Bounds from concavity in the Hubbard model on a chain with triangles and four sites per cell at n = 1

Spin-½ electrons move on an infinite one-dimensional lattice with sites A, B, C and D in each cell. Each cell's bonds, with the far end's cell offset in brackets, are of five types:
  α: A–C, C–A(1)
  β: A–D, D–A(1)
  γ: B–D
  δ: C–D
  ζ: C–C(1)
Coordination numbers are 4 for A and D, 1 for B, and 5 for C.

  H = −Σ_bonds t T_ij + Σ_sites U d_i,

with T_ij = Σ_σ (c†_iσ c_jσ + h.c.), n_i = n_i↑ + n_i↓ and d_i = n_i↑ n_i↓. Here t = 1 and U = 6. There is n = 1 electron per site, and e is the ground-state energy per site. What do energy bounds at other values of U prove about w = ⟨∂H/∂U⟩ per site, in any ground state at U = 6?

Bounds on e and w are rounded outwards (lower ones down, upper ones up). Gaps come from the printed numbers.

Here w = 0.25⟨d_i on A⟩ + 0.25⟨d_i on B⟩ + 0.25⟨d_i on C⟩ + 0.25⟨d_i on D⟩, averaged over equivalent terms. The ground state at U = 6 is a trial state at any other U, so e(U) ≤ e(6) + (U − 6)w. A lower bound at a larger U therefore limits w from below, and one at a smaller U from above.

Lower bounds come from Anderson's argument. In a symmetry-averaged state equivalent terms have equal means, so one cell of H − μ Σ n_i has the same mean as any cluster operator h with the same total coefficient for each type of term. That mean is at least the lowest level of h over all particle numbers, or the sum of these if several clusters share h. The coefficients are optimized on the sites C0 D0 A1 C1 (I) and A0 B0 C0 D0 (II), and then on C0 A1 B1 C1 D1 A2 C2, there with T_ij and S_i·S_j allowed on further pairs (S_i the spin at i), in 1 s a point. Sites are named by position, so B1 is site B of cell 1. Upper bounds are from matrix-product states of bond dimension up to 56. The gap between the two is given relative to the energy that the upper bound gains over uncorrelated sites, filled at random so as to minimize just the on-site terms. These have energy 0.

At U = 6, with sites numbered from 1 as listed, the coefficients on four sites, at μ = 3.48, round to
  h on I = −0.86 T_13 − 0.96 T_34 − 0.8 T_23 − 0.67 T_12 − T_14 + 4.32 d_3 + 4.4 d_1 + 1.6 d_4 + 0.51 d_2 − 1.92 n_3 − 2.35 n_1 − 1.1 n_4 + 0.02 n_2.
  h on II = −0.18 T_13 − 1.2 T_14 − T_24 − 0.33 T_34 + 1.68 d_1 + 6 d_2 + 5.49 d_4 − 1.56 n_1 − 3.48 n_2 − 0.03 n_3 − 3.5 n_4.
With 0, 1, 2, … electrons the lowest levels are about 0.00, −3.96, −7.08, −7.461, −7.505, −7.09, −5.68, −3.02, 0.13 on I; 0.00, −4.76, −8.30, −10.079, −10.078, −10.076, −9.74, −7.45, −3.97 on II. The proved minima give e ≥ [−7.5046 − 10.0795 + 3.48 × 4]/4 ≥ −0.917. Keeping more decimals of the minima gives −0.916.

At U = 12, the coefficients on four sites, at μ = 7.22, round to
  h on I = −0.97 T_13 − 0.78 T_34 − 0.69 T_23 − 0.54 T_12 − T_14 + 8.5 d_3 + 9.4 d_1 + 2.6 d_4 − 0.03 d_2 − 4.26 n_3 − 5.11 n_1 − 2.08 n_4 − 0.14 n_2.
  h on II = −0.25 T_13 − 1.31 T_14 − T_24 − 0.46 T_34 + 3.5 d_1 + 12 d_2 + 12.03 d_4 − 2.96 n_1 − 7.22 n_2 − 0.03 n_3 − 7.08 n_4.
The levels are about 0.00, −6.24, −10.90, −12.48, −12.838, −12.814, −11.95, −7.95, −2.71 on I; 0.00, −8.33, −15.06, −18.268, −18.271, −18.270, −17.51, −13.12, −7.05 on II. The proved minima give e ≥ [−12.8380 − 18.2711 + 7.22 × 4]/4 ≥ −0.558.

The table's other lower bounds, including all those on 7 sites, come from separate certificates that are not shown. Unless stated otherwise, what follows uses the better lower bound in each row.
U | lower bound, 4 sites | lower bound, 7 sites | upper bound | gap
0 | −1.851 | −1.616 | – | –
1.5 | −1.516 | −1.280 | – | –
3 | −1.262 | −1.012 | −0.898 | 13%
4.5 | −1.068 | −0.802 | – | –
6 | −0.916 | −0.644 | −0.530 | 22%
9 | −0.700 | −0.447 | – | –
12 | −0.558 | −0.339 | −0.280 | 21%
18 | −0.390 | −0.228 | – | –
24 | −0.298 | −0.171 | – | –

The chords from U = 6 are:
  to 0: w ≤ (−0.530 + 1.616)/6 ≤ 0.181
  to 1.5: w ≤ (−0.530 + 1.280)/4.5 ≤ 0.167
  to 3: w ≤ (−0.530 + 1.012)/3 ≤ 0.161
  to 4.5: w ≤ (−0.530 + 0.802)/1.5 ≤ 0.182
  to 9: w ≥ (−0.447 + 0.530)/3 ≥ 0.027
  to 12: w ≥ (−0.339 + 0.530)/6 ≥ 0.031
  to 18: w ≥ (−0.228 + 0.530)/12 ≥ 0.025
  to 24: w ≥ (−0.171 + 0.530)/18 ≥ 0.019
So 0.031 ≤ w ≤ 0.161, from U = 12 and 3. The trial state has 0.088 (uncertified). With four sites the range is 0.012 to 0.220. The short chord to 9 is not the best, and over so small a step the gap 0.114 amounts to 0.038 in w.

At U = 3 the best chords go to 6 and 0: w ≥ (−0.644 + 0.898)/3 ≥ 0.084 and w ≤ (−0.898 + 1.616)/3 ≤ 0.240, against 0.160 in the trial state.
At U = 12 the best chords go to 24 and 9: w ≥ (−0.171 + 0.280)/12 ≥ 0.009 and w ≤ (−0.280 + 0.447)/3 ≤ 0.056, against 0.022 in the trial state.
Thus w falls by at least 0.028 from U = 3 to 12. Concavity also fills in the table: e(7.5) is at least the average of −0.644 and −0.447, so at least −0.546, and at most −0.530 + 1.5 × (0.161) ≤ −0.288.